A pentagon in the magnetic field B = 2.5

The vertices are (0, 0), (4, 0), (7, 1), (6, 2) and (0, 2). Bound the lowest eigenvalue λ₁ of the continuum (−i∇ − A)², with curl A = B and hard walls.

Bounds, including that on |A|, are rounded outwards (lower ones down, upper ones up). Percentages come from the printed bounds.

The flux is 2.5×12/2π = 4.77 quanta. Take A = B(−0.9y + 0.9, 0.1x − 0.3).

corner | A/B | squared
(0, 0) | (0.9, −0.3) | 0.9
(4, 0) | (0.9, 0.1) | 0.82
(7, 1) | (0, 0.4) | 0.16
(6, 2) | (−0.9, 0.3) | 0.9
(0, 2) | (−0.9, −0.3) | 0.9

So |A| ≤ 0.949B, and by the triangle inequality no √λₙ moves faster than 0.949 per unit of B. If the bound so carried for level n exceeds Ritz value n − 1, Lehmann–Goerisch restores tight lower bounds below n. Each step thus spends at least one level. At B = 0, where Lehmann–Goerisch starts the chain from Liu's bound on a higher level, 2.8176 ≤ λ₁ ≤ 2.8177. Each row carries one bound to the next field, checks it against the Ritz value below it, and encloses λ₁ there.

at the old B | new B | carried bound | Ritz | λ₁
λ₂₄ ≥ 31.84 | 0.04 | (√31.84 − 0.03796)² ≥ 31.41 | λ₂₃ ≤ 30.95 | 2.817 to 2.818
λ₂₃ ≥ 30.65 | 0.08 | (√30.65 − 0.03796)² ≥ 30.23 | λ₂₂ ≤ 29.28 | 2.818 to 2.819
λ₂₂ ≥ 29.01 | 0.1 | (√29.01 − 0.01898)² ≥ 28.80 | λ₂₁ ≤ 27.97 | 2.818 to 2.819
λ₂₁ ≥ 27.75 | 0.22 | (√27.75 − 0.11388)² ≥ 26.56 | λ₂₀ ≤ 26.33 | 2.823 to 2.824
λ₁₉ ≥ 25.88 | 0.32 | (√25.88 − 0.0949)² ≥ 24.92 | λ₁₈ ≤ 24.51 | 2.829 to 2.830
λ₁₇ ≥ 23.91 | 0.4 | (√23.91 − 0.07592)² ≥ 23.17 | λ₁₆ ≤ 22.73 | 2.835 to 2.836
λ₁₆ ≥ 22.57 | 0.44 | (√22.57 − 0.03796)² ≥ 22.21 | λ₁₅ ≤ 21.96 | 2.839 to 2.840
λ₁₅ ≥ 21.86 | 0.5 | (√21.86 − 0.05694)² ≥ 21.33 | λ₁₄ ≤ 21.21 | 2.845 to 2.846
λ₁₄ ≥ 20.99 | 0.76 | (√20.99 − 0.24674)² ≥ 18.79 | λ₁₃ ≤ 18.71 | 2.882 to 2.883
λ₁₃ ≥ 18.56 | 0.86 | (√18.56 − 0.0949)² ≥ 17.75 | λ₁₂ ≤ 17.56 | 2.900 to 2.901
λ₁₂ ≥ 17.49 | 1 | (√17.49 − 0.13286)² ≥ 16.39 | λ₁₁ ≤ 16.20 | 2.929 to 2.930
λ₁₁ ≥ 16.17 | 1.24 | (√16.17 − 0.22776)² ≥ 14.39 | λ₁₀ ≤ 14.22 | 2.989 to 2.990
λ₁₀ ≥ 14.18 | 1.3 | (√14.18 − 0.05694)² ≥ 13.75 | λ₉ ≤ 13.71 | 3.006 to 3.007
λ₉ ≥ 13.59 | 1.48 | (√13.59 − 0.17082)² ≥ 12.35 | λ₈ ≤ 12.22 | 3.061 to 3.062
λ₈ ≥ 12.19 | 1.64 | (√12.19 − 0.15184)² ≥ 11.15 | λ₇ ≤ 11.11 | 3.115 to 3.116
λ₆ ≥ 10.80 | 2.02 | (√10.80 − 0.36062)² ≥ 8.559 | λ₅ ≤ 8.451 | 3.266 to 3.267
λ₅ ≥ 8.435 | 2.36 | (√8.435 − 0.32266)² ≥ 6.664 | λ₄ ≤ 6.629 | 3.424 to 3.425
λ₄ ≥ 6.610 | 2.5 | (√6.610 − 0.13286)² ≥ 5.944 | λ₃ ≤ 5.284 | 3.49540 to 3.49547

After 18 steps with 676 quintic functions (6.1 s), 3.49540 ≤ λ₁ ≤ 3.49547, a width of 0.010% of the magnetic shift, which is about 3.49547 − 2.8176 = 0.67787. Also 4.215 ≤ λ₂ ≤ 4.216 and 5.282 ≤ λ₃ ≤ 5.284. The Landau bound λ₁ ≥ B reaches 72% of λ₁, and the diamagnetic bound, which is the field-free 2.8176, reaches 81%. Uncertified, the field-free state has the position covariance C ≈ [0.992, 0.016; 0.016, 0.129], so its shift B² det C/tr C ≈ 0.712 in the best linear gauge is 1.05 times the true one.